Grand potential of free fermions on the triakis triangular lattice with two types of bond at T = 1/2

The infinite triakis triangular lattice has sites A, B and C in each cell (r₁,r₂). With a bare letter meaning cell 0, the bonds of type 1 are the translates of A–B, A–B(−1,0), A–B(0,−1), B–B(1,0), B–B(0,1) and B–B(1,−1); those of type 2 are the translates of B–C, B–C(−1,0) and B–C(0,−1). Spinless fermions hop with the one-particle matrix h, whose elements are −3 on type 1 and −1 on type 2, with site energies −1 on A, B and 1 on C measured from the chemical potential. With Boltzmann's constant 1, bound W = −1/6 − T ln 2 − Ω, where Ω is the grand potential per site.

Bounds are rounded outwards (lower ones down, upper ones up), and the gaps between them come from the printed numbers.

Over h's eigenvalues ε, Ω = ⟨ε⟩/2 − T⟨ln 2cosh(ε/2T)⟩. So W is the mean of g(x) = (1/2) ln cosh(√x) over the spectrum of x = h². As a sum of T ln(1 + x/ν²) over Matsubara frequencies ν, g has derivatives of alternating sign. The absolute entries of h map the site weights (2, 5, 1) to (47, 116, 16), at most 47/2 times as much, so x ≤ 2209/4.

Summing the squares in a row of hᵏ gives the diagonal of h²ᵏ.
At A, h²: 3×3² + 1² = 28; h⁴: 28² + 3×24² + 3×18² + 12×9² + 3×6² + 3×3² = 4591; h⁶: 3×483² + 3×276² + 244² + 6×192² + 6×162² + 6×81² + 3×60² + 9×54² + 3×39² + 18×27² + 6×9² = 1461160.
At B, h²: 9×3² + 4×1² = 85; h⁴: 85² + 6×34² + 3×24² + 9×18² + 12×9² + 6×6² + 6×3² = 20047; h⁶: 931² + 6×796² + 3×483² + 6×336² + 3×276² + 6×249² + 6×192² + 3×147² + 18×81² + 3×80² + 6×58² + 3×54² + 18×27² + 3×18² + 6×9² = 7113055.
At C, h²: 4×1² = 4; h⁴: 9×6² + 4² + 9×3² + 6×1² = 427; h⁶: 3×147² + 3×80² + 3×60² + 6×58² + 3×39² + 12×27² + 3×18² + 7×14² + 12×9² + 6×6² + 6×3² = 131908.

For k = 0, 1, …, the moments mₖ = ⟨xᵏ⟩ begin 1, 39, 8355, 2902041, 1163251499, 497408644109. The means of (2209/4 − x)xᵏ begin 2053/4, 52731/4, 6848031/4, 1757602573/4, 579987984855/4.

A Gauss, Radau or Lobatto rule replaces the spectrum by a few weighted nodes with the same moments up to order K, fixing none, one or both ends of x's range as nodes. The others are the roots of a polynomial that is orthogonal under the weight which vanishes at those ends. The rule integrates a Hermite interpolant of g, whose remainder has one sign, so rules with a node at 0 give lower bounds and the others upper bounds.
K = 1: Lobatto gives 0.9294 g(0) + (156/2209) g(2209/4), so W ≥ 0.805.
   Gauss gives g(39), so W ≤ 2.776.
K = 2: Radau gives 0.8180 g(0) + (507/2785) g(2785/13), so W ≥ 1.269.
   Radau gives 0.97471 g(25.685) + 0.02529 g(2209/4) ≈ 2.1321 + 0.2884, so W ≤ 2.421.
K = 3: Lobatto gives 0.7456 g(0) + 0.2403 g(129.9) + 0.014105 g(2209/4) ≈ 0 + 1.2861 + 0.1608, so W ≥ 1.446.
   Gauss, from the roots of 1139x² − 429366x + 7228929, gives 0.93755 g(17.664) + 0.062452 g(359.30) ≈ 1.6454 + 0.5703, so W ≤ 2.216.
K = 4: Radau, from the roots of x² − 486.9383x + 29905.87, gives 0.6444 g(0) + 0.31665 g(72.088) + 0.03899 g(414.8) ≈ 0 + 1.2345 + 0.3835, so W ≥ 1.618.
   Radau, from the roots of x² − 287.917x + 4059.48, gives 0.915074 g(14.8672) + 0.077023 g(273.05) + 0.007903 g(2209/4) ≈ 1.44724 + 0.60968 + 0.09012, so W ≤ 2.148.

Gaps are relative to the last row's midpoint, W ≈ 1.88, and some odd K are skipped.
K | W ≥ | W ≤ | gap/W
5 | 1.689 | 2.082 | 21%
6 | 1.750 | 2.047 | 16%
7 | 1.776 | 2.005 | 12%
8 | 1.800 | 1.981 | 9.6%
10 | 1.825 | 1.941 | 6.2%
12 | 1.843 | 1.919 | 4.0%
14 | 1.854 | 1.906 | 2.8%
16 | 1.861 | 1.897 | 1.9%
18 | 1.865 | 1.890 | 1.3%
20 | 1.869 | 1.886 | 0.90%
These rules and 20 exact moments took 0.3 s. The high-temperature series begins with about 9.750 − 348.1 + 32245 − 3.924×10⁶ ≈ −3.892×10⁶, with growing terms. At K = 8, knowing only x ≤ 2209/2 gives W ≤ 1.997, and having no ceiling W ≤ 2.005, which multiply the gap by 1.1 and 1.1.

Now reverse the hopping's sign on the B–B(1,−1) and B–C(0,−1) bonds.
At A, h²: 3×3² + 1² = 28; h⁴: 28² + 24² + 18² + 12×9² + 3×6² + 3×3² = 2791; h⁶: 315² + 309² + 261² + 136² + 4×108² + 84² + 2×81² + 78² + 6×54² + 30² + 16×27² + 4×24² + 2×21² + 2×18² + 12×9² + 6² + 3² = 389152.
At B, h²: 9×3² + 4×1² = 85; h⁴: 85² + 24² + 2×20² + 7×18² + 12×9² + 4×6² + 2×4² + 6×3² + 2×2² = 12079.
At C, h²: 4×1² = 4; h⁴: 3×6² + 4² + 9×3² + 6×1² = 211; h⁶: 87² + 69² + 57² + 34² + 32² + 2×27² + 24² + 22² + 2×21² + 5×18² + 16² + 14² + 10² + 22×9² + 4×8² + 2×6² + 3×4² + 7×3² + 3×2² = 25564.
The moments become 1, 39, 5027, 852105, 167072363, 36200869309, …, first differing at m₂. With the same K for both models, it takes K = 11 to prove that this lowers Ω, by W ≥ 1.9267 against the old bound to more digits, W ≤ 1.9258.